Rotating before bounding: a compass model on a square pyramid

Each site has a spin ½ with Pauli matrices X, Y, Z, and a string is a product of these. Enclose the lowest eigenvalue E₀ of
  H = X₁X₂ + Y₁Y₄ + 2Z₁Z₅ + Z₂Z₃ + 2Y₂Y₅ + X₃X₄ + 2X₃X₅ + 2Z₄Z₅

Bounds, including intermediate ones, are rounded outwards (lower ones down, upper ones up). Percentages come from the rounded numbers as printed.

A sum Σ aP of mutually anticommuting strings squares to Σ a², so it is at least −√(Σ a²). Splitting the terms into such groups,
  X₁X₂ + Z₂Z₃ ≥ −√(1 + 1) = −√2
  X₃X₄ + Y₁Y₄ + 2Z₄Z₅ ≥ −√(1 + 1 + 4) = −√6
  2X₃X₅ + 2Z₁Z₅ + 2Y₂Y₅ ≥ −√(4 + 4 + 4) = −2√3
and E₀ ≥ −√2 − 2√3 − √6 ≥ −7.3279.

A unitary U = exp(iθG/2) keeps the spectrum but changes this bound, so G and θ can be chosen to improve it. A string P that anticommutes with G becomes U†PU = cP + i·sPG, where c = cos θ and s = sin θ. G = Z₁Y₂X₅ with c = 0.6, s = 0.8 sends
  Y₁Y₄ → 0.6Y₁Y₄ − 0.8X₁Y₂Y₄X₅, 2Z₁Z₅ → 1.2Z₁Z₅ − 1.6Y₂Y₅, Z₂Z₃ → 0.6Z₂Z₃ + 0.8Z₁X₂Z₃X₅, 2Y₂Y₅ → 1.2Y₂Y₅ + 1.6Z₁Z₅, 2Z₄Z₅ → 1.2Z₄Z₅ − 1.6Z₁Y₂Z₄Y₅
and gives H′ = X₁X₂ + 0.6Y₁Y₄ − 0.8X₁Y₂Y₄X₅ + 2.8Z₁Z₅ − 0.4Y₂Y₅ + 0.6Z₂Z₃ + 0.8Z₁X₂Z₃X₅ + X₃X₄ + 2X₃X₅ + 1.2Z₄Z₅ − 1.6Z₁Y₂Z₄Y₅.

Grouping again,
  X₁X₂ + 0.6Z₂Z₃ − 0.8X₁Y₂Y₄X₅ − 0.4Y₂Y₅ ≥ −1.47
  X₃X₄ + 0.6Y₁Y₄ + 0.8Z₁X₂Z₃X₅ + 1.2Z₄Z₅ ≥ −1.855
  2X₃X₅ + 2.8Z₁Z₅ − 1.6Z₁Y₂Z₄Y₅ ≥ −3.795
so E₀ ≥ −7.12.

For an upper bound, use the original H and start from the uniform mixture with Z₂Z₃ = Z₁Z₅ = Z₄Z₅ = −1. Apply U in turn for
  G = Z₁Y₂X₅, c₁ = 12/13, s₁ = 5/13
  G = Z₁X₃Y₅, c₂ = 12/13, s₂ = −5/13
  G = X₁Y₂Z₃, c₃ = 24/25, s₃ = −7/25
  G = X₃Y₄Z₅, c₄ = 40/41, s₄ = −9/41
Only products of the fixed strings have nonzero means in the starting state, so ⟨X₁X₂⟩ = c₁c₂s₃ = −1008/4225, ⟨Y₁Y₄⟩ = 0, ⟨Z₁Z₅⟩ = −c₁c₂c₃ = −3456/4225, ⟨Z₂Z₃⟩ = −c₁c₂c₃c₄ = −27648/34645, ⟨Y₂Y₅⟩ = −s₁c₄ = −200/533, ⟨X₃X₄⟩ = c₁c₂s₄ = −1296/6929, ⟨X₃X₅⟩ = c₁s₂c₃c₄ = −2304/6929, ⟨Z₄Z₅⟩ = −c₁c₂c₄ = −5760/6929. This gives ⟨H⟩ = −1008/4225 + 2·(−3456/4225) − 27648/34645 + 2·(−200/533) − 1296/6929 + 2·(−2304/6929) + 2·(−5760/6929) ≤ −5.9377.

Hence −7.12 ≤ E₀ ≤ −5.9377, a gap of 20% of the trial energy's depth below the spectrum's mean (at 0). Numerically (uncertified) E₀ ≈ −6.5072, so the lower bound has 52% of the slack.